Closed-form bounds for a C₂₂H₁₆ hydrocarbon with four hexagons in the Hubbard model

The molecule is C₂₂H₁₆, with the SMILES C=Cc1ccc2c(c1)c1ccccc1c1c(C=C)cccc21. Its 22 carbons, numbered in that order, have one π orbital each, and the 25 bonds are 1–2–…–8, 9–10–…–18, 19–20–21–22, 3–8, 6–22, 7–9, 9–14, 15–22 and 16–19. The Hamiltonian is H = −t Σ hᵢⱼ + U Σ nᵢ↑nᵢ↓, where hᵢⱼ = Σσ (c†ᵢσ cⱼσ + h.c.) hops along a bond. Here t = 1 and U = 3, so energies are in units of t.

We bracket E₀, the lowest energy of this finite lattice model with 22 π electrons, from the bond graph and its spectrum. Working figures are rounded, while bounds come from interval arithmetic.

Bounds are rounded outwards (lower ones down, upper ones up), and working figures to the nearest. Gaps and percentages come from the printed bounds.

The graph is bipartite, with the 11 atoms 1, 3, 5, 7, 10, 12, 14, 16, 18, 20 and 22 on one sublattice and 11 on the other, so by Lieb's theorem the ground state has spin 0. Its adjacency matrix A has no zero eigenvalues, and the eigenvalues are ±x, where y = x² solves y¹¹ − 25y¹⁰ + 264y⁹ − … − 81 = 0. So x = 2.56060, 2.12499, 1.99904, 1.66466, 1.38801, 1.29618, 1.21489, 0.90297, 0.78970, 0.58143 and 0.54850. Dropping the repulsion gives E₀ ≥ −2Σx ≥ −30.142.

At half filling the repulsion equals 1.5Σ(nᵢ − 1)². Give each atom all of its repulsion and half of each hop. Its d neighbours act as one orbital with hopping √d/2, so that star's lowest energy is 0.75 − √(0.5625 + d). With two of degree 1, 12 of degree 2 and eight of degree 3, E₀ ≥ −2×0.5000 − 12×0.8508 − 8×1.1375 = −20.3096.

Langer and Mattis's bound splits H − 16.5 by spin, into two copies of Tσ + 0.75Σsᵢ(nᵢσ − ½), where Tσ is one spin's hopping and sᵢ = 2nᵢ,−σ − 1 = ±1 is conserved. With s the diagonal matrix of those signs, each is at least −½tr√(A² + 0.5625 − 0.75(As + sA)). Changing sign on one sublattice reverses only the last term, so by concavity it can be dropped:
E₀ ≥ 16.5 − tr√(A² + 0.5625) ≈ 16.5 − 2(2.6682 + 2.2535 + 2.1351 + 1.8258 + 1.5777 + 1.4975 + 1.4277 + 1.1738 + 1.0891 + 0.9490 + 0.9292) = −18.5532, and the certified bound is E₀ ≥ −18.554.

For upper bounds, let the two spins fill the negative levels of −A with opposite staggered potentials ±Δ. At Δ = 0.9, with ω = √(x² + Δ²), each eigenvalue ±x contributes −x²/ω to the hopping energy and Δ/ω to the total staggered moment.

x | eigenvalues | ω | x²/ω | Δ/ω
2.56060 | 2 | 2.71416 | 2.41573 | 0.33159
2.12499 | 2 | 2.30772 | 1.95673 | 0.39000
1.99904 | 2 | 2.19230 | 1.82282 | 0.41053
1.66466 | 2 | 1.89238 | 1.46434 | 0.47559
1.38801 | 2 | 1.65426 | 1.16461 | 0.54405
1.29618 | 2 | 1.57800 | 1.06469 | 0.57034
1.21489 | 2 | 1.51194 | 0.97620 | 0.59526
0.90297 | 2 | 1.27489 | 0.63955 | 0.70594
0.78970 | 2 | 1.19734 | 0.52084 | 0.75167
0.58143 | 2 | 1.07148 | 0.31551 | 0.83996
0.54850 | 2 | 1.05397 | 0.28545 | 0.85391

The hopping energy is −25.25294, and the moment per atom is m = 0.588076. Each atom's double occupancy is (1 − mᵢ²)/4, and uneven moments only lower the total, so this spin-density wave's repulsion is at most 16.5(1 − m²) ≈ 10.79375, and E₀ ≤ −14.459. A self-consistent unrestricted determinant reaches −14.535, with |n↑ − n↓| = 0.77 (1, 18), 0.62 (2, 17), 0.61 (8), 0.59 (4, 19, 21), 0.58 (5, 10, 13), 0.57 (20), 0.56 (11, 12), 0.49 (15, 16), 0.48 (3, 6, 7) and 0.47 (9, 14, 22) on the atoms in brackets.

The free determinant Φ can also be mixed with Σ(nᵢ↑ − ½)(nᵢ↓ − ½)Φ. Φ's bond orders pᵢⱼ = (sign A)ᵢⱼ run from 0.409 on 2–3 to 0.909 on 1–2. Before rounding, they have Σp⁴ = 4.328 over all pairs and Σp³ = 6.208 over bonds. By Wick's theorem the new state has norm² v = (22 + 2×4.328)/16 = 1.916, and lies (30.142 + 2×6.208)/(4v) = 5.553 above Φ. This two-state mixture has about −13.642 + 2.7765 − √(2.7765² + 9v), and gives E₀ ≤ −15.860.

A product of singlets puts the six-electron ground state on the hexagons {3, 4, 5, 6, 7, 8}, {9, 10, 11, 12, 13, 14} and {15, 16, 19, 20, 21, 22} (at most −4.4333 each) and the two-electron one on 1–2 and 17–18 (1.5 − √6.25 = −1.0000 each). The other five bonds average to zero, so E₀ ≤ −15.299.

With the two-state mixture, −18.554 ≤ E₀ ≤ −15.860, a gap of 17% of that state's binding energy from separate atoms. The ground state is also a trial state at any other U′, with energy E₀ + (U′ − 3)D, where D = Σ⟨nᵢ↑nᵢ↓⟩. Langer and Mattis's bound is −27.551 at U′ = 0.5 and −11.019 at U′ = 7.5, so (−11.019 + 15.860)/4.5 ≤ D ≤ (−15.860 + 27.551)/2.5. The mean double occupancy D/22 therefore lies between 0.048 and 0.213.